Ground-state bootstrap of a soft mode with three components

On the whole of ℝ³, with ħ = 1, H = ½(p_x² + p_y² + p_z²) + V and
  V = 0.5(x² + y² + z²) − (x² + y² + z²)² + 0.5(x²y² + x²z² + y²z²) + 0.5(x² + y² + z²)³ + 0.25xyz.
Bound the ground energy E₀ on both sides.

Bounds, including derived ones, are rounded outwards (lower ones down, upper ones up). Widths, growth factors and percentages come from the printed numbers, and keep two significant digits.

Expanded, V = 0.5x⁶ + 1.5x⁴y² + 1.5x⁴z² + 1.5x²y⁴ + 3x²y²z² + 1.5x²z⁴ + 0.5y⁶ + 1.5y⁴z² + 1.5y²z⁴ + 0.5z⁶ − x⁴ − 1.5x²y² − 1.5x²z² − y⁴ − 1.5y²z² − z⁴ + 0.25xyz + 0.5x² + 0.5y² + 0.5z². The ground state is invariant under (y, z) → (−y, −z), (x, z) → (−x, −z), (y, z) → (z, y) and (x, y) → (y, x). The partial derivatives of V are
  V_x = 3x⁵ + 6x³y² + 6x³z² + 3xy⁴ + 6xy²z² + 3xz⁴ − 4x³ − 3xy² − 3xz² + 0.25yz + x
  V_y = 3x⁴y + 6x²y³ + 6x²yz² + 3y⁵ + 6y³z² + 3yz⁴ − 3x²y − 4y³ − 3yz² + 0.25xz + y
  V_z = 3x⁴z + 6x²y²z + 6x²z³ + 3y⁴z + 6y²z³ + 3z⁵ − 3x²z − 3y²z − 4z³ + 0.25xy + z
Stationarity, ⟨[H, O]⟩ = 0, gives
  O = xp_x: ⟨p_x²⟩ = 3⟨x⁶⟩ + 6⟨x⁴y²⟩ + 6⟨x⁴z²⟩ + 3⟨x²y⁴⟩ + 6⟨x²y²z²⟩ + 3⟨x²z⁴⟩ − 4⟨x⁴⟩ − 3⟨x²y²⟩ − 3⟨x²z²⟩ + 0.25⟨xyz⟩ + ⟨x²⟩
So E₀ = ⟨ε⟩, with ε = 2x⁶ + 6x⁴y² + 6x⁴z² + 6x²y⁴ + 12x²y²z² + 6x²z⁴ + 2y⁶ + 6y⁴z² + 6y²z⁴ + 2z⁶ − 3x⁴ − 4.5x²y² − 4.5x²z² − 3y⁴ − 4.5y²z² − 3z⁴ + 0.625xyz + x² + y² + z².

Every state has ⟨O†O⟩ ≥ 0, and the ground state also has ⟨O†[H, O]⟩ ≥ 0, as O cannot lower its energy. For O = ∂_x + W, with a polynomial W, these are ⟨P⟩ ≥ 0 and ⟨N⟩ ≥ 0, where
  P = xV_x + W² − W_x, N = ½V_xx − 2WV_x + 0.5|∇W|², and likewise in the other variables.

From below:
  O = ∂_x + 0.99x + 0.05yz + 0.34x³ + 0.49xy² + 0.49xz²: P₁ = 3.1156x⁶ + 6.3332x⁴y² + 6.3332x⁴z² + 3.2401x²y⁴ + 6.4802x²y²z² + 3.2401x²z⁴ + 0.034x³yz + 0.049xy³z + 0.049xyz³ − 3.3268x⁴ − 2.0298x²y² − 2.0298x²z² + 0.0025y²z² + 0.349xyz + 0.9601x² − 0.49y² − 0.49z² − 0.99
  O = ∂_y + 0.99y + 0.05xz + 0.49x²y + 0.34y³ + 0.49yz²: P₂ = 3.2401x⁴y² + 6.3332x²y⁴ + 6.4802x²y²z² + 3.1156y⁶ + 6.3332y⁴z² + 3.2401y²z⁴ + 0.049x³yz + 0.034xy³z + 0.049xyz³ − 2.0298x²y² + 0.0025x²z² − 3.3268y⁴ − 2.0298y²z² + 0.349xyz − 0.49x² + 0.9601y² − 0.49z² − 0.99
  O = ∂_z + 0.99z + 0.05xy + 0.49x²z + 0.49y²z + 0.34z³: P₃ = 3.2401x⁴z² + 6.4802x²y²z² + 6.3332x²z⁴ + 3.2401y⁴z² + 6.3332y²z⁴ + 3.1156z⁶ + 0.049x³yz + 0.049xy³z + 0.034xyz³ + 0.0025x²y² − 2.0298x²z² − 2.0298y²z² − 3.3268z⁴ + 0.349xyz − 0.49x² − 0.49y² + 0.9601z² − 0.99
  ε − 0.5P₁ − 0.5P₂ − 0.5P₃ = 0.4422x⁶ + 1.21335x⁴y² + 1.21335x⁴z² + 1.21335x²y⁴ + 2.2797x²y²z² + 1.21335x²z⁴ + 0.4422y⁶ + 1.21335y⁴z² + 1.21335y²z⁴ + 0.4422z⁶ − 0.066x³yz − 0.066xy³z − 0.066xyz³ − 1.3366x⁴ − 2.47145x²y² − 2.47145x²z² − 1.3366y⁴ − 2.47145y²z² − 1.3366z⁴ + 0.1015xyz + 1.00995x² + 1.00995y² + 1.00995z² + 1.485
This equals 1.475 + Σ vᵀGv, where the positive pivots of G's Gaussian elimination show that it is a sum of squares:
  v = (z², y², x², 1), G = [0.0022, 0.001375, 0.00145, −0.002025; 0.001375, 0.0022, 0.001375, −0.002525; 0.00145, 0.001375, 0.0022, −0.002025; −0.002025, −0.002525, −0.002025, 0.01], pivots ≈ 0.0022, 0.0013, 0.0011, 0.0069
  v = (xz², xy², x³, x), G = [0.39395, 0.37835, 0.409725, −0.6218; 0.37835, 0.39395, 0.405375, −0.6152; 0.409725, 0.405375, 0.4422, −0.6694; −0.6218, −0.6152, −0.6694, 1.014], pivots ≈ 0.39, 0.031, 0.011, 4.2×10⁻⁴
  v = (yz², y³, x²y, xz, y), G = [0.40255, 0.409725, 0.3832, −0.033, −0.6219; 0.409725, 0.4422, 0.4097, −0.033, −0.6694; 0.3832, 0.4097, 0.4026, −0.033, −0.6219; −0.033, −0.033, −0.033, 0.01285, 0.05075; −0.6219, −0.6694, −0.6219, 0.05075, 1.015], pivots ≈ 0.40, 0.025, 0.022, 0.0099, 0.0014
  v = (z³, y²z, x²z, z), G = [0.4422, 0.4054, 0.4097, −0.6694; 0.4054, 0.3939, 0.3783, −0.6152; 0.4097, 0.3783, 0.3939, −0.6218; −0.6694, −0.6152, −0.6218, 1.014], pivots ≈ 0.44, 0.022, 0.014, 4.2×10⁻⁴
Hence E₀ ≥ 1.475.

From above:
  O = ∂_x + 3.3x: N₄ = −19.8x⁶ − 39.6x⁴y² − 39.6x⁴z² − 19.8x²y⁴ − 39.6x²y²z² − 19.8x²z⁴ + 33.9x⁴ + 28.8x²y² + 28.8x²z² + 1.5y⁴ + 3y²z² + 1.5z⁴ − 1.65xyz − 12.6x² − 1.5y² − 1.5z² + 5.945
  O = ∂_y + 3.3y: N₅ = −19.8x⁴y² − 39.6x²y⁴ − 39.6x²y²z² − 19.8y⁶ − 39.6y⁴z² − 19.8y²z⁴ + 1.5x⁴ + 28.8x²y² + 3x²z² + 33.9y⁴ + 28.8y²z² + 1.5z⁴ − 1.65xyz − 1.5x² − 12.6y² − 1.5z² + 5.945
  O = ∂_z + 3.3z: N₆ = −19.8x⁴z² − 39.6x²y²z² − 39.6x²z⁴ − 19.8y⁴z² − 39.6y²z⁴ − 19.8z⁶ + 1.5x⁴ + 3x²y² + 28.8x²z² + 1.5y⁴ + 28.8y²z² + 33.9z⁴ − 1.65xyz − 1.5x² − 1.5y² − 12.6z² + 5.945
  −ε − 0.13N₄ − 0.13N₅ − 0.13N₆ = 0.574x⁶ + 1.722x⁴y² + 1.722x⁴z² + 1.722x²y⁴ + 3.444x²y²z² + 1.722x²z⁴ + 0.574y⁶ + 1.722y⁴z² + 1.722y²z⁴ + 0.574z⁶ − 1.797x⁴ − 3.378x²y² − 3.378x²z² − 1.797y⁴ − 3.378y²z² − 1.797z⁴ + 0.0185xyz + 1.028x² + 1.028y² + 1.028z² − 2.31855
This equals −3 + Σ vᵀGv:
  v = (xyz, z², y², x², 1), G = [0.5466, 0, 0, 0, 0.00925; 0, 0.211, 0.2082, 0.2082, −0.365; 0, 0.2082, 0.211, 0.2082, −0.365; 0, 0.2082, 0.2082, 0.211, −0.365; 0.00925, −0.365, −0.365, −0.365, 0.68145], pivots ≈ 0.55, 0.21, 0.0056, 0.0042, 0.044
  v = (xz², xy², x³, x), G = [0.6408, 0.4829, 0.54055, −0.9486; 0.4829, 0.6408, 0.54055, −0.9486; 0.54055, 0.54055, 0.574, −1.004; −0.9486, −0.9486, −1.004, 1.758], pivots ≈ 0.64, 0.28, 0.054, 0.0017
  v = (yz², y³, x²y, y), G = [0.6408, 0.54055, 0.4829, −0.9486; 0.54055, 0.574, 0.5406, −1.004; 0.4829, 0.5406, 0.6409, −0.9486; −0.9486, −1.004, −0.9486, 1.758], pivots ≈ 0.64, 0.12, 0.13, 0.0017
  v = (z³, y²z, x²z, z), G = [0.574, 0.5406, 0.5406, −1.004; 0.5406, 0.6409, 0.4829, −0.9486; 0.5406, 0.4829, 0.6409, −0.9486; −1.004, −0.9486, −0.9486, 1.758], pivots ≈ 0.57, 0.13, 0.13, 0.0017
Hence E₀ ≤ 3.

Give weight 1 to x, y and z and weight 3 to each momentum. Both conditions, for all O up to a total weight, and stationarity, for products of two such O, form a semidefinite program in the moments. Its least and greatest ⟨H⟩ bound E₀, and its duals are checked exactly. The width between the bounds is relative to the zero-point energy, E₀ − min V ≈ 1.71.

constraints | free moments | lower | upper | width | seconds
⟨V⟩ with position moments only | 8 | −0.0001 | none | — | 0.04
weight 3, without ⟨O†[H, O]⟩ ≥ 0 | 8 | 1.49 | none | — | 0.06
weight 3 (23 operators) | 11 | 1.49 | 2.67 | 0.69 | 0.08
weight 4 (47 operators) | 22 | 1.616 | 1.85 | 0.14 | 0.2
weight 5 (86 operators) | 38 | 1.7020 | 1.721 | 0.011 | 0.5
weight 6 (150 operators) | 59 | 1.70735 | 1.70845 | 6.4×10⁻⁴ | 1
weight 7 (249 operators) | 92 | 1.70765137 | 1.7076539 | 1.5×10⁻⁶ | 4
weight 8 (393 operators) | 137 | 1.70765232 | 1.70765234 | 1.2×10⁻⁸ | 27

Trial states give E₀ ≤ 1.767 (Hartree product) and E₀ ≤ 1.70765279 (24 oscillator states a variable). The bootstrap's upper bound passes the first at weight 5.

With constraints left out at weight 6, each bound's distance from the opposite end of the best interval, [1.70765232, 1.70765234], grows by the factor in brackets:

restriction | lower | upper
momenta appear in no product | 1.680 (×91) | 2.60 (×1100)
no product of two momenta | 1.70716 (×1.6) | 1.7089 (×1.6)
no O above weight 3 mixes variables | 1.611 (×320) | 2.37 (×830)
no O above weight 3 mixes three variables | 1.70703 (×2.1) | 1.7135 (×7.3)
⟨O†O⟩ only without momenta | 1.29 (×1400) | 1.88 (×220)

The same constraints bound other means. The further columns are uncertified.

mean of | certified at weight 6 | a loose optimum at weight 3, without ⟨O†[H, O]⟩ ≥ 0 | Hartree product state
x² | [0.30047, 0.30079] | 0.31 | 0.28
x²y² | [0.07891, 0.07905] | 0.092 | 0.081
x⁴ | [0.24266, 0.24310] | 0.30 | 0.21
p_x² | [0.88419, 0.88471] | 0.81 | 0.91

The covariance of x² and y² is in [−0.01157, −0.01123], so they are anticorrelated. The variance of x is at least 0.3, so the dipole sum rule makes its polarizability at least 4 × 0.3² ≥ 0.360. A Gaussian with variances 0.26, 0.26 and 0.26 gives E₀ ≤ 1.843, above the best upper bound by 7.9% of the zero-point energy.